Foreseeing from small pieces where a 2-RDM bound needs help: two C–H σ bonds and one C–S σ bond of methanesulfenic acid with its C–H6 bond stretched to 1.25 Å

Methanesulfenic acid (CH₄OS, SMILES CSO), with its C–H6 bond stretched from 1.09 to 1.25 Å. Bond lengths in Å: C–S 1.82; C–H5 1.08. We keep 6 electrons in 6 localized RHF/6-31G orbitals, and freeze the other 28. Filled in the mean field: 1 = σ(C–S), 2 = σ(C–H5), 3 = σ(C–H6). Empty: 4 = σ*(C–S), 5 = σ*(C–H6), 6 = σ*(C–H5).

H = Σ h_pq E_pq + ½ Σ (pq|rs)(E_pq E_rs − δ_qr E_ps), where E_pq = a_p†a_q + b_p†b_q, and a and b annihilate up and down electrons. Our bounds are for this finite model, defined by these rounded integrals, with h_pq = h_qp, (pq|rs) = (qp|rs) = (rs|pq) and all others zero. Repulsion integrals under 15 were replaced by their mean field. All energies are in millihartree.
h11 = −2782, h22 = −2918, h33 = −2737, h44 = −2061, h55 = −2090, h66 = −2024, h12 = −148, h13 = −133, h14 = −410, h15 = −50, h16 = −49, h23 = −134, h24 = −57, h25 = −54, h26 = −320, h34 = −51, h35 = −360, h36 = −54, h45 = 30, h46 = 36, h56 = 23
(11|11) = 589, (11|22) = 385, (11|33) = 368, (11|44) = 515, (11|55) = 372, (11|66) = 381, (22|22) = 684, (22|33) = 393, (22|44) = 390, (22|55) = 403, (22|66) = 633, (33|33) = 626, (33|44) = 370, (33|55) = 594, (33|66) = 394, (44|44) = 496, (44|55) = 378, (44|66) = 388, (55|55) = 607, (55|66) = 403, (66|66) = 635
(12|12) = 18, (13|13) = 16, (14|14) = 130, (15|15) = 15, (16|16) = 16, (23|23) = 18, (24|24) = 21, (25|25) = 21, (26|26) = 157, (34|34) = 19, (35|35) = 159, (36|36) = 19, (45|45) = 19, (46|46) = 19, (56|56) = 19
(11|12) = 21, (11|13) = 21, (11|14) = 27, (11|24) = 29, (11|26) = 81, (11|34) = 25, (11|35) = 86, (11|56) = −19, (22|12) = 20, (22|14) = 107, (22|16) = 24, (22|23) = 16, (22|35) = 102, (22|36) = 27, (22|45) = −26, (33|13) = 20, (33|14) = 100, (33|15) = 25, (33|23) = 23, (33|25) = 27, (33|26) = 87, (33|46) = −22, (44|12) = 15, (44|13) = 15, (44|14) = 42, (44|24) = 19, (44|26) = 88, (44|34) = 17, (44|35) = 94, (44|56) = −15, (55|14) = 106, (55|15) = 19, (55|23) = 16, (55|25) = 21, (55|26) = 94, (55|46) = −18, (66|14) = 110, (66|16) = 18, (66|26) = −20, (66|35) = 104, (66|36) = 20, (66|45) = −21
(12|24) = 17, (13|34) = 15, (14|26) = 43, (14|35) = 45, (15|45) = 16, (16|46) = 16, (23|25) = 17, (23|36) = 15, (23|56) = 15, (24|46) = 17, (25|56) = 17, (26|35) = 41, (34|45) = 16, (36|56) = 17

We want to raise a lower bound on the energy E of the lowest singlet. In a large molecule, trying every condition would be too slow. Can small pieces of it, as in the method of increments, tell us which to add? The variational 2-RDM (two-electron reduced density matrix) lower bound, or bootstrap, is a semidefinite program. Its unknowns are the one- and two-body moments (expectation values), and it minimizes ⟨H⟩ under conditions that the true state meets. The moments that it finds, the minimizer, need not be those of any state. They can be taken real, and averaged over spin rotations. We start with the sum rules ⟨N⟩ = 6, ⟨E_pq N⟩ = 6⟨E_pq⟩ and ⟨S²⟩ = 0, and with ⟨O†O⟩ ≥ 0 for every O that removes two electrons (the P condition), adds two (Q) or moves one (G). At each step we try several further conditions, and keep the cheapest that gains at least half as much as the best.

For orbital 1, say, α1 = a1†a1, β1 = b1†b1, α1′ = 1 − α1, n1 = E11, m1 = 2 − n1, S1 is its spin, and z1 and d1 project on zero and double occupation. A configuration lists the number of electrons in each orbital. The upper bound comes from a trial state, here the lowest singlet eigenvector, at −10549.726. Its main configurations, with their weights rounded down, are 222000 96.6%, 220020 1.2%, 022200 0.79%, 202002 0.75%, 121110 0.16%, 112101 0.13%. Numbers are computed in floating point unless they are called proved. Proved bounds are rounded outwards. Unproved energies and gains can be off by 1 in their last digit, as we round them so that they add up. Working uses the printed numbers, an expectation value given without working uses the unrounded moments, and a 0 may be a small number rounded.

We group each empty orbital with the filled one with which it has the largest exchange integral (pq|pq), which gives {1,4}, {2,6} and {3,5}. A piece is a few of these groups, with the other orbitals frozen at their mean-field occupations. P, Q and G are exact for two electrons or two holes, so the error starts with pairs of groups. We compare them with the lowest singlet of each such piece that has two to four empty orbitals.
piece | filled orbitals | largest integral that excites both | gap
{1,2,4,6} | σ(C–S) and σ(C–H5) | (14|26) = 43 | 0.588
{1,3,4,5} | σ(C–S) and σ(C–H6) | (14|35) = 45 | 0.649
{2,3,5,6} | σ(C–H5) and σ(C–H6) | (26|35) = 41 | 0.763
If these errors simply added, the whole bound's would be 2.000.

Step 1. P, Q and G give −10551.990, which leaves a gap of 2.264. We show a few of the moments, rounded, in units of 10⁻⁴. We mostly pick ones that differ a lot from the trial state's, or that a test below depends on.
moment | meaning | trial state | minimizer
m1m3 | holes in σ(C–S) times holes in σ(C–H6) | 26 | 83
m2m3 | holes in σ(C–H5) times holes in σ(C–H6) | 20 | 95
m2n6 | holes in σ(C–H5) times electrons in σ*(C–H5) | 339 | 375
n5n6 | electrons in σ*(C–H6) times electrons in σ*(C–H5) | 19 | 94
E31² | a pair from σ(C–S) to σ(C–H6) | 33 | 94
E32² | a pair from σ(C–H5) to σ(C–H6) | 36 | 102
E52² | a pair from σ(C–H5) to σ*(C–H6) | −177 | −459
Against the trial state, the minimizer changes the terms of H that move no electrons by +2.93. Among the others, it saves most on moving a pair from σ(C–H5) to σ*(C–H6) (−0.59), then a pair from σ(C–H6) to σ*(C–H5) (−0.54), then two electrons from σ(C–S) and σ(C–H6) to σ*(C–S) and σ*(C–H6) (−0.51).
With K = n4 + n5 + n6 electrons excited, ⟨K(K − 1)⟩/⟨K⟩ would be 1 for double excitations alone. It is 1.05 in the trial state and 1.58 in the minimizer, whose excitations come in larger bunches.

To find the numbered tests, we scan thousands of simple inequalities at the minimizer, and pick a few that it breaks, favouring short ones with a large estimated gain.

Erdahl's T2 condition is ⟨O†O + OO†⟩ ≥ 0 for any sum O of products of a creator followed by two annihilators. The three-body terms cancel.
(1) This tests the amplitude for moving a pair from σ(C–S) to σ(C–H6) with the T2 operators u = b1†a3a5, v = b5†a4a5 and w = b3†a1a5, writing (u,v) for ⟨u†v + vu†⟩.
(u,u) = ⟨β1′α3α5 + β1α3′α5′⟩ = ⟨½ m3 − ¼ m1m3 + ¼ m1n5 − ¼ m3n5 + ⅓ S1·S3 + ⅓ S1·S5 + ⅓ S3·S5⟩ = ½(314) − ¼(83) + ¼(86) − ¼(598) + ⅓(5) + ⅓(−8) + ⅓(−17) ≈ 1.6
(v,v) = ⟨α4α5β5′ + α4′α5′β5⟩ = ⟨½ n5 − d5 + ⅔ S4·S5⟩ = ½(315) − 145 + ⅔(7) ≈ 17.2
(w,w) = ⟨α1β3′α5 + α1′β3α5′⟩ = ⟨½ m1 − ¼ m1m3 − ¼ m1n5 + ¼ m3n5 + ⅓ S1·S3 + ⅓ S1·S5 + ⅓ S3·S5⟩ = ½(215) − ¼(83) − ¼(86) + ¼(598) + ⅓(5) + ⅓(−8) + ⅓(−17) ≈ 208
(u,v) = ⟨−a3†b5†b1a4⟩ = ⟨−⅙ E31E54 − ⅓ E51E34⟩ = −⅙(−6) − ⅓(−8) ≈ 3.7
(u,w) = ⟨−a3†b3†b1a1⟩ = ⟨−½ E31²⟩ = −½(94) = −47
(v,w) = ⟨−a1†b5†b3a4⟩ = ⟨−⅙ E13E54 − ⅓ E53E14⟩ = −⅙(−72) − ⅓(211) ≈ −58
For O = 5u + 3v + 2w, (O,O) = 25(1.6) + 9(17.2) + 4(208) + 30(3.7) + 20(−47) + 12(−58) ≈ −498, which is impossible. The trial state gives 250.

T1 is like T2, but for products of three annihilators.
(2) This tests the amplitude for moving a pair from σ(C–H5) to σ(C–H6) with the T1 operators u = a2b2a6, v = a1b1a6 and w = a3b3a6.
(u,u) = ⟨α2β2α6 + α2′β2′α6′⟩ = ⟨½ n6 + z2 − ½ m2n6⟩ = ½(199) + 90 − ½(375) = 2
(v,v) = ⟨α1β1α6 + α1′β1′α6′⟩ = ⟨½ n6 + z1 − ½ m1n6⟩ = ½(199) + 91 − ½(70) = 155.5
(w,w) = ⟨α3β3α6 + α3′β3′α6′⟩ = ⟨½ n6 + z3 − ½ m3n6⟩ = ½(199) + 145 − ½(97) = 196
(u,v) = ⟨a2†b2†b1a1⟩ = ⟨½ E21²⟩ = ½(80) = 40
(u,w) = ⟨a3†b3†b2a2⟩ = ⟨½ E32²⟩ = ½(102) = 51
(v,w) = ⟨a3†b3†b1a1⟩ = ⟨½ E31²⟩ = ½(94) = 47
For O = 6u − v − w, (O,O) = 36(2) + 155.5 + 196 − 12(40) − 12(51) + 2(47) = −574.5, which is impossible. The trial state gives 122.

Braces limit O to some orbitals. Doublet or quartet limits O to that spin. We can ask that a few orbitals have a positive reduced density matrix, with only the electron numbers and spins that the other orbitals can complete. Its higher moments are new unknowns, shared with any other condition on those orbitals.
A condition's cost is its number of Lagrange multipliers: one for an equation or inequality, and r(r + 1)/2 for each spin block with r rows, which makes 2034 for P, Q and G. Its gain is the rise in the bound when we add it and solve again. Its gain in its piece is defined in the same way, for the piece made of its own orbitals, with the conditions kept so far that lie there.
condition | cost | gain in its piece | gain
T1 on {1,2,4,6} | 220 | 0.547 | 0.416
T1 on {2,3,5,6} | 220 | 0.717 | 0.525
quartet T2 on {1,3,4,5} | 300 | 0.587 | 0.434
quartet T2 on {2,3,5,6} | 300 | 0.717 | 0.572
density matrix of {1,2,4,6} | 860 | 0.588 | 0.608
density matrix of {1,3,4,5} | 860 | 0.649 | 0.556
We keep T1 on {2,3,5,6}, and the gap falls to 1.739.

Step 2.
moment | meaning | trial state | minimizer
m1n4 | holes in σ(C–S) times electrons in σ*(C–S) | 361 | 396
m1n5 | holes in σ(C–S) times electrons in σ*(C–H6) | 29 | 91
n4n5 | electrons in σ*(C–S) times electrons in σ*(C–H6) | 24 | 88
E43² | a pair from σ(C–H6) to σ*(C–S) | −203 | −474
E54² | a pair from σ*(C–S) to σ*(C–H6) | 38 | 99
⟨K(K − 1)⟩/⟨K⟩ is 1.42, against 1.05 in the trial state.

The negative eigenvalues of the whole T1 matrix, over spin orbitals, add up to −518 in those units, with most weight on products of the orbitals 135 (9%), 246 (8%), 345 (8%) and 134 (8%). Those of T2 add up to −2457, led by 4†35 (4%), 1†35 (4%), 5†14 (4%) and 1†26 (3%).

(3) This tests the amplitude for moving a pair from σ*(C–S) to σ*(C–H6) with the T2 operators u = b5†a1a4, v = b4†a3a4 and w = b4†a1a5.
(u,u) = ⟨α1α4β5′ + α1′α4′β5⟩ = ⟨½ n4 − ¼ m1n4 + ¼ m1n5 − ¼ n4n5 + ⅓ S1·S4 + ⅓ S1·S5 + ⅓ S4·S5⟩ = ½(218) − ¼(396) + ¼(91) − ¼(88) + ⅓(−19) + ⅓(−7) + ⅓(5) = 3.75
(v,v) = ⟨α3α4β4′ + α3′α4′β4⟩ = ⟨½ n4 − d4 + ⅔ S3·S4⟩ = ½(218) − 96 + ⅔(−5) ≈ 9.7
(w,w) = ⟨α1β4′α5 + α1′β4α5′⟩ = ⟨½ n5 + ¼ m1n4 − ¼ m1n5 − ¼ n4n5 + ⅓ S1·S4 + ⅓ S1·S5 + ⅓ S4·S5⟩ = ½(312) + ¼(396) − ¼(91) − ¼(88) + ⅓(−19) + ⅓(−7) + ⅓(5) ≈ 203
(u,v) = ⟨−a3†b5†b4a1⟩ = ⟨−⅓ E31E54 − ⅙ E51E34⟩ = −⅓(−14) − ⅙(−15) ≈ 7.2
(u,w) = ⟨−a5†b5†b4a4⟩ = ⟨−½ E54²⟩ = −½(99) = −49.5
(v,w) = ⟨a1†a5†a4a3⟩ = ⟨⅙ E13E54 − ⅙ E53E14⟩ = ⅙(−78) − ⅙(209) ≈ −48
For O = 6u + 3v + 2w, (O,O) = 36(3.75) + 9(9.7) + 4(203) + 36(7.2) + 24(−49.5) + 12(−48) = −470.5, which is impossible. The trial state gives 240.

(4) This tests the amplitude for moving a pair from σ(C–S) to σ(C–H6) with the T1 operators u = a1b1a4, v = a2b2a4 and w = a3b3a4.
(u,u) = ⟨α1β1α4 + α1′β1′α4′⟩ = ⟨½ n4 + z1 − ½ m1n4⟩ = ½(218) + 92 − ½(396) = 3
(v,v) = ⟨α2β2α4 + α2′β2′α4′⟩ = ⟨½ n4 + z2 − ½ m2n4⟩ = ½(218) + 86 − ½(84) = 153
(w,w) = ⟨α3β3α4 + α3′β3′α4′⟩ = ⟨½ n4 + z3 − ½ m3n4⟩ = ½(218) + 141 − ½(92) = 204
(u,v) = ⟨a2†b2†b1a1⟩ = ⟨½ E21²⟩ = ½(78) = 39
(u,w) = ⟨a3†b3†b1a1⟩ = ⟨½ E31²⟩ = ½(94) = 47
(v,w) = ⟨a3†b3†b2a2⟩ = ⟨½ E32²⟩ = ½(53) = 26.5
For O = 7u − v − w, (O,O) = 49(3) + 153 + 204 − 14(39) − 14(47) + 2(26.5) = −647, which is impossible. The trial state gives 126.

T2′ extends T2 by letting each of its two squares add its own single annihilators, on any of the same orbitals, to O.
condition | cost | gain in its piece | gain
T1 on {1,2,4,6} | 220 | 0.547 | 0.295
T1 on {1,3,4,5} | 220 | 0.587 | 0.314
quartet T2 on {2,3,5,6} | 300 | 0.000 | 0.050
density matrix of {1,2,4,6} | 860 | 0.588 | 0.448
density matrix of {2,3,5,6} | 860 | 0.046 | 0.241
T2′ on {1,3,4,5} | 2928 | 0.647 | 0.372
The last addition has cut the gain of quartet T2 on {2,3,5,6} from 0.572 to 0.050. We keep T1 on {1,3,4,5}, and the gap falls to 1.425.

Step 3.
moment | meaning | trial state | minimizer
m2n4 | holes in σ(C–H5) times electrons in σ*(C–S) | 24 | 97
m2n6 | holes in σ(C–H5) times electrons in σ*(C–H5) | 339 | 362
n4n6 | electrons in σ*(C–S) times electrons in σ*(C–H5) | 18 | 87
E21² | a pair from σ(C–S) to σ(C–H5) | 30 | 82
E42² | a pair from σ(C–H5) to σ*(C–S) | −211 | −483
⟨K(K − 1)⟩/⟨K⟩ is 1.35, against 1.05 in the trial state.

(5) This tests the amplitude for moving a pair from σ(C–S) to σ(C–H5) with the T1 operators u = a2b2a6 and v = a1b1a6.
(u,u) = ⟨α2β2α6 + α2′β2′α6′⟩ = ⟨½ n6 + z2 − ½ m2n6⟩ = ½(196) + 87 − ½(362) = 4
(v,v) = ⟨α1β1α6 + α1′β1′α6′⟩ = ⟨½ n6 + z1 − ½ m1n6⟩ = ½(196) + 89 − ½(88) = 143
(u,v) = ⟨a2†b2†b1a1⟩ = ⟨½ E21²⟩ = ½(82) = 41
For O = 5u − v, (O,O) = 25(4) + 143 − 10(41) = −167, which is impossible. The trial state gives 87.

condition | cost | gain in its piece | gain
quartet T2 on {1,3,4,5} | 300 | 0.000 | 0.046
density matrix of {1,2,4,6} | 860 | 0.588 | 0.502
T2′ on {1,2,4,6} | 2928 | 0.588 | 0.420
T2′ on {1,3,4,5} | 2928 | 0.060 | 0.058
T2′ on {2,3,5,6} | 2928 | 0.046 | 0.114
We keep the density matrix of {1,2,4,6}, and the gap falls to 0.923.

Step 4.
moment | meaning | trial state | minimizer
m2m3 | holes in σ(C–H5) times holes in σ(C–H6) | 20 | 43
m3n4 | holes in σ(C–H6) times electrons in σ*(C–S) | 30 | 54
m3n5 | holes in σ(C–H6) times electrons in σ*(C–H6) | 560 | 578
E31² | a pair from σ(C–S) to σ(C–H6) | 33 | 52
E53² | a pair from σ(C–H6) to σ*(C–H6) | −2273 | −2296
Against the trial state, the minimizer changes the terms of H that move no electrons by +1.90. Among the others, it saves most on moving a pair from σ(C–H6) to σ*(C–H6) (−0.37), then two electrons from σ(C–H5) and σ(C–H6) to σ*(C–H6) and σ*(C–H5) (−0.30), then two electrons from σ(C–S) and σ(C–H6) to σ*(C–S) and σ*(C–H6) (−0.29).

The negative eigenvalues of T1 add up to −153, led by 345 (8%), 135 (8%), 246 (8%) and 235 (7%). Those of T2 add up to −528, led by 1†35 (5%), 2†35 (4%), 3†26 (4%) and 3†35 (4%).

(6) This tests the amplitude for moving a pair from σ(C–S) to σ(C–H6) with the T1 operators u = a3b3a5, v = a1b1a5 and w = a2b2a5.
(u,u) = ⟨α3β3α5 + α3′β3′α5′⟩ = ⟨½ n5 + z3 − ½ m3n5⟩ = ½(309) + 138 − ½(578) = 3.5
(v,v) = ⟨α1β1α5 + α1′β1′α5′⟩ = ⟨½ n5 + z1 − ½ m1n5⟩ = ½(309) + 85 − ½(48) = 215.5
(w,w) = ⟨α2β2α5 + α2′β2′α5′⟩ = ⟨½ n5 + z2 − ½ m2n5⟩ = ½(309) + 83 − ½(46) = 214.5
(u,v) = ⟨a3†b3†b1a1⟩ = ⟨½ E31²⟩ = ½(52) = 26
(u,w) = ⟨a3†b3†b2a2⟩ = ⟨½ E32²⟩ = ½(52) = 26
(v,w) = ⟨a2†b2†b1a1⟩ = ⟨½ E21²⟩ = ½(41) = 20.5
For O = 11u − v − w, (O,O) = 121(3.5) + 215.5 + 214.5 − 22(26) − 22(26) + 2(20.5) = −249.5, which is impossible. The trial state gives 53.

condition | cost | gain in its piece | gain
T1 on {1,2,4,6} | 220 | 0.000 | 0.000
quartet T2 on {1,2,4,6} | 300 | 0.000 | 0.000
quartet T2 on {1,3,4,5} | 300 | 0.000 | 0.035
density matrix of {1,3,4,5} | 860 | 0.062 | 0.144
density matrix of {2,3,5,6} | 860 | 0.046 | 0.243
T2′ on {1,2,4,6} | 2928 | 0.000 | 0.000
We keep the density matrix of {2,3,5,6}, and the gap falls to 0.680.

Step 5. The unit is now 10⁻⁵.
moment | meaning | trial state | minimizer
m1m3 | holes in σ(C–S) times holes in σ(C–H6) | 263 | 412
m1n4 | holes in σ(C–S) times electrons in σ*(C–S) | 3610 | 3737
n4n5 | electrons in σ*(C–S) times electrons in σ*(C–H6) | 245 | 380
E31² | a pair from σ(C–S) to σ(C–H6) | 334 | 480
E53² | a pair from σ(C–H6) to σ*(C–H6) | −22729 | −22924

(7) This tests the amplitude for moving a pair from σ(C–S) to σ(C–H6) with the T1 operators u = a1b1a4, v = a2b2a4 and w = a3b3a4.
(u,u) = ⟨α1β1α4 + α1′β1′α4′⟩ = ⟨½ n4 + z1 − ½ m1n4⟩ = ½(2091) + 853 − ½(3737) = 30
(v,v) = ⟨α2β2α4 + α2′β2′α4′⟩ = ⟨½ n4 + z2 − ½ m2n4⟩ = ½(2091) + 818 − ½(263) = 1732
(w,w) = ⟨α3β3α4 + α3′β3′α4′⟩ = ⟨½ n4 + z3 − ½ m3n4⟩ = ½(2091) + 1365 − ½(422) = 2199.5
(u,v) = ⟨a2†b2†b1a1⟩ = ⟨½ E21²⟩ = ½(382) = 191
(u,w) = ⟨a3†b3†b1a1⟩ = ⟨½ E31²⟩ = ½(480) = 240
(v,w) = ⟨a3†b3†b2a2⟩ = ⟨½ E32²⟩ = ½(433) = 216.5
For O = 10u − v − w, (O,O) = 100(30) + 1732 + 2199.5 − 20(191) − 20(240) + 2(216.5) = −1255.5, which is impossible. The trial state gives 912.

condition | cost | gain in its piece | gain
T1 on {1,2,4,6} | 220 | 0.000 | 0.000
quartet T2 on {1,3,4,5} | 300 | 0.000 | 0.060
quartet T2 on {2,3,5,6} | 300 | 0.000 | 0.000
density matrix of {1,3,4,5} | 860 | 0.062 | 0.216
T2′ on {1,3,4,5} | 2928 | 0.060 | 0.100
The last addition has raised the gain of quartet T2 on {1,3,4,5} from 0.035 to 0.060. We keep the density matrix of {1,3,4,5}, and the gap falls to 0.464.

In one more step we solve with 4 conditions, but find none that narrows the gap, so we stop.

At two of the five steps, a condition with the largest gain in its piece also gained most in the whole. But at one of those steps it shared that largest gain with one that did worse in the whole. These five additions cost 3020. Leaving out each addition in turn would lose 0.000, 0.000, 0.570, 0.315 and 0.216. So T1 on {2,3,5,6}, for one, could now be dropped. For comparison, P, Q and G would leave 0.443 with all of T1 at a cost of 2695, or 0.047 with all of T2′ at a cost of 30201.

For the conditions that we kept, the Lagrange multipliers write H as a constant plus terms with nonnegative expectation values (a sum-of-squares certificate, too long to print). Rounding them and the trial state, checking in exact arithmetic and rounding the result outwards proves −10550.191 ≤ E ≤ −10549.726.
Evaluating the certificate in the trial state shows where the remaining gap is, rounded so as to add up: 0.013 in P, 0.093 in Q, 0.204 in G, 0.051 in the density matrix of {1,2,4,6}, 0.051 in the density matrix of {2,3,5,6} and 0.052 in the density matrix of {1,3,4,5}. The other conditions have under 0.001 each.